Two strictly correlated electrons in a row of two Gaussian dots

On a continuous line, the density ρ is a sum of normalized peaks, with weights 1 for exp(−0.25x²) and 1 for exp(−2(x − 4)²). Pairs at distance d repel with w = exp(−d/2). V is the least mean repulsion of any plan, a joint distribution of the two positions with density ρ.

Bounds on the repulsion are rounded outwards (lower ones down, upper ones up). Gaps come from the printed numbers.

Let N(x) be the mean number to the left of x. For falling, convex w, Seidl's plan is optimal (Colombo, De Pascale and Di Marino): draw t uniformly from (0, 1), and put the electrons where N(x) = t and t + 1. It keeps the count in every interval as steady as whole numbers allow. Here the electrons' territories meet at x = 2.96.

To bound its energy, cut t into K equal slices. Since w is convex, a pair's mean repulsion in a slice is at least w at its mean distance (Jensen), and at most the chord of w there, drawn across all distances that the positions' ranges allow (w at the least, if they are unbounded). For K = 5, with the chords from unrounded positions:
t | ranges of the positions | mean positions | repulsion ≥ | ≤
0 to 0.2 | −∞ to −1.19, 2.96 to 3.59 | −1.98, 3.35 | 0.069 | 0.126
0.2 to 0.4 | −1.19 to −0.36, 3.59 to 3.88 | −0.75, 3.74 | 0.105 | 0.110
0.4 to 0.6 | −0.36 to 0.36, 3.88 to 4.13 | 0.00, 4.00 | 0.135 | 0.140
0.6 to 0.8 | 0.36 to 1.19, 4.13 to 4.42 | 0.75, 4.27 | 0.172 | 0.180
0.8 to 1 | 1.19 to 2.96, 4.42 to ∞ | 1.916, 4.702 | 0.248 | 0.481

Averaging over the slices, with the last upper bound standing for V in gap/V:
K | V ≥ | V ≤ | gap/V | time
1 | 0.133 | 1.000 | 588% | <0.01 s
2 | 0.142 | 0.411 | 182% | <0.01 s
5 | 0.1458 | 0.2074 | 42% | 0.01 s
20 | 0.1473 | 0.1534 | 4.1% | 0.04 s
100 | 0.14742 | 0.14792 | 0.34% | 0.2 s
500 | 0.147442 | 0.147502 | 0.041% | 1 s

The dual certificate is the Kantorovich potential u, whose slope at x is the leftward force from the other electron when one is at x. With u(−∞) = 0, uncertified and from unrounded positions:
x | ρ | N(x) | the other | u′ | u
−3 | 0.030 | 0.017 | 3.1 | 0.024 | 0.050
−2.5 | 0.059 | 0.039 | 3.2 | 0.029 | 0.064
−2 | 0.10 | 0.079 | 3.3 | 0.035 | 0.080
−1.5 | 0.16 | 0.144 | 3.5 | 0.041 | 0.099
−1 | 0.22 | 0.240 | 3.7 | 0.049 | 0.121
−0.5 | 0.27 | 0.362 | 3.8 | 0.057 | 0.148
0 | 0.28 | 0.500 | 4.0 | 0.068 | 0.179
0.5 | 0.27 | 0.638 | 4.2 | 0.079 | 0.215
1 | 0.22 | 0.760 | 4.4 | 0.093 | 0.259
1.5 | 0.16 | 0.856 | 4.5 | 0.110 | 0.309
2 | 0.10 | 0.921 | 4.7 | 0.129 | 0.369
2.5 | 0.068 | 0.963 | 4.9 | 0.151 | 0.439
3 | 0.14 | 1.006 | −3.6 | −0.019 | 0.509
3.5 | 0.50 | 1.152 | −1.5 | −0.042 | 0.493
4 | 0.80 | 1.498 | 0.0 | −0.067 | 0.466
4.5 | 0.49 | 1.841 | 1.4 | −0.107 | 0.423
5 | 0.11 | 1.977 | 2.7 | −0.159 | 0.356

Moving the peaks, with their shapes fixed (K = 200):
centres | V ≥ | V ≤
0, 2 | 0.34150 | 0.34192
0, 3 | 0.23252 | 0.23277
0, 6 | 0.05521 | 0.05556
0, 8 | 0.02032 | 0.02094